Smearing bounds for a quantum plasma of three species

Point charges Z fill space on a rigid background of charge density −3/(4πr_s³), with Coulomb forces, in Hartree units. We bound the ground-state energy per particle, ε, at r_s = 0.04, 0.5, 1 and 8.

Species | Fixed share | Z | Mass | Statistics
A | 0.2 | 2 | 1 | Bose
B | 0.5 | 3 | 4 | Bose
C | 0.3 | 4 | 5 | Fermi, one flavour

Bounds are rounded outwards (lower ones down, upper ones up) unless marked ≈, and each species' trial energy is rounded up. Gaps come from the printed numbers.

Following Lieb and Narnhofer, smear each charge over a radius R, with a share Q(y) of it within yR. By Newton's theorem that lowers the repulsion, and with the self-energies Z²α/R added the electrostatic energy is positive. Here α = (1 + ∫₀¹Q²/y² dy)/2. The background costs ZβR²/(2r_s³) more, with β = ∫₀¹y² dQ. The best R = r_s∛(Zα/β) bounds the potential energy by −cZ^(5/3)/r_s, where c = (3/2)∛(α²β).

(a) The density ∝ y³(1 − y⁴) has Q = (5/2)y⁶ − (3/2)y¹⁰, so Q²/y² = (25/4)y¹⁰ − (15/2)y¹⁴ + (9/4)y¹⁸. Then 2α = 1 + 25/44 − 1/2 + 9/76 = 248/209, and β = 15/8 − 5/4 = 5/8. So ∛(α/β) = 0.9828 and c ≤ 0.9056.

(b) The density ∝ y³(1 + 2y)(1 − y)² has Q = 12y⁶ − 27y⁸ + 16y⁹, so Q²/y² = 144y¹⁰ − 648y¹² + 384y¹³ + 729y¹⁴ − 864y¹⁵ + 256y¹⁶. Then 2α = 1 + 144/11 − 648/13 + 192/7 + 243/5 − 54 + 256/17 = 113346/85085, and β = 9 − 108/5 + 144/11 = 27/55. So ∛(α/β) = 1.107 and c ≤ 0.9025.

(c) The density ∝ y²(1 + 2y²)(1 − y²)² has Q = (33/8)y⁵ − (55/8)y⁹ + (15/4)y¹¹, so Q²/y² = (1089/64)y⁸ − (1815/32)y¹² + (495/16)y¹⁴ + (3025/64)y¹⁶ − (825/16)y¹⁸ + (225/16)y²⁰. Then 2α = 1 + 121/64 − 1815/416 + 33/16 + 3025/1088 − 825/304 + 75/112 = 38984/29393, and β = 165/56 − 45/8 + 165/52 = 45/91. So ∛(α/β) = 1.103 and c ≤ 0.9021.

The uniform ball has α = β = 3/5 and c = 9/10, the best of these. Here ⟨Z^(5/3)⟩ = 0.2 × 3.1748 + 0.5 × 6.2403 + 0.3 × 10.079 = 6.7788, which one radius for all would raise to ∛(⟨Z²⟩²⟨Z⟩) = ∛(10.1² × 3.1) = 6.8129. Ideal Fermi seas bound the kinetic energy by (0.3 × 0.073943)/r_s² ≈ 0.022183/r_s². From above, fermions take the best of a Fermi sea and a polarized determinant of Gaussians on a bcc lattice while bosons take a Bogoliubov state or a bcc crystal of Gaussians. The species are either mixed but independent, or apart in neutral domains, and the table has each one's energy per particle.

r_s | 0.04 | 0.5 | 1 | 8
ε ≥, uniform balls of one radius | −139.5 | −12.18 | −6.110 | −0.7662
ε ≥, (a) | −139.7 | −12.19 | −6.117 | −0.7671
ε ≥, (b) | −139.1 | −12.15 | −6.096 | −0.7644
ε ≥, (c) | −139.1 | −12.15 | −6.093 | −0.7641
ε ≥, uniform balls with R ∝ ∛Z | −138.7 | −12.12 | −6.079 | −0.7623
A mixed | −10.4 (Bogoliubov) | −1.07 (Bogoliubov) | −0.683 (crystal) | −0.1459 (crystal)
B mixed | −39.3 (Bogoliubov) | −6.22 (crystal) | −3.485 (crystal) | −0.5087 (crystal)
C mixed | −59.7 (sea) | −10.80 (crystal) | −5.745 (crystal) | −0.7857 (crystal)
ε ≤, mixed | −39.6 | −6.56 | −3.602 | −0.5192
A apart | −18.4 (Bogoliubov) | −2.03 (Bogoliubov) | −1.061 (Bogoliubov) | −0.2617 (crystal)
B apart | −49.2 (Bogoliubov) | −7.50 (crystal) | −4.286 (crystal) | −0.6413 (crystal)
C apart | −58.4 (sea) | −14.26 (crystal) | −7.688 (crystal) | −1.0695 (crystal)
ε ≤, apart | −45.8 | −8.43 | −4.661 | −0.6938
best gap/(0.9⟨Z^(5/3)⟩/r_s) | 61% | 30% | 23% | 9.0%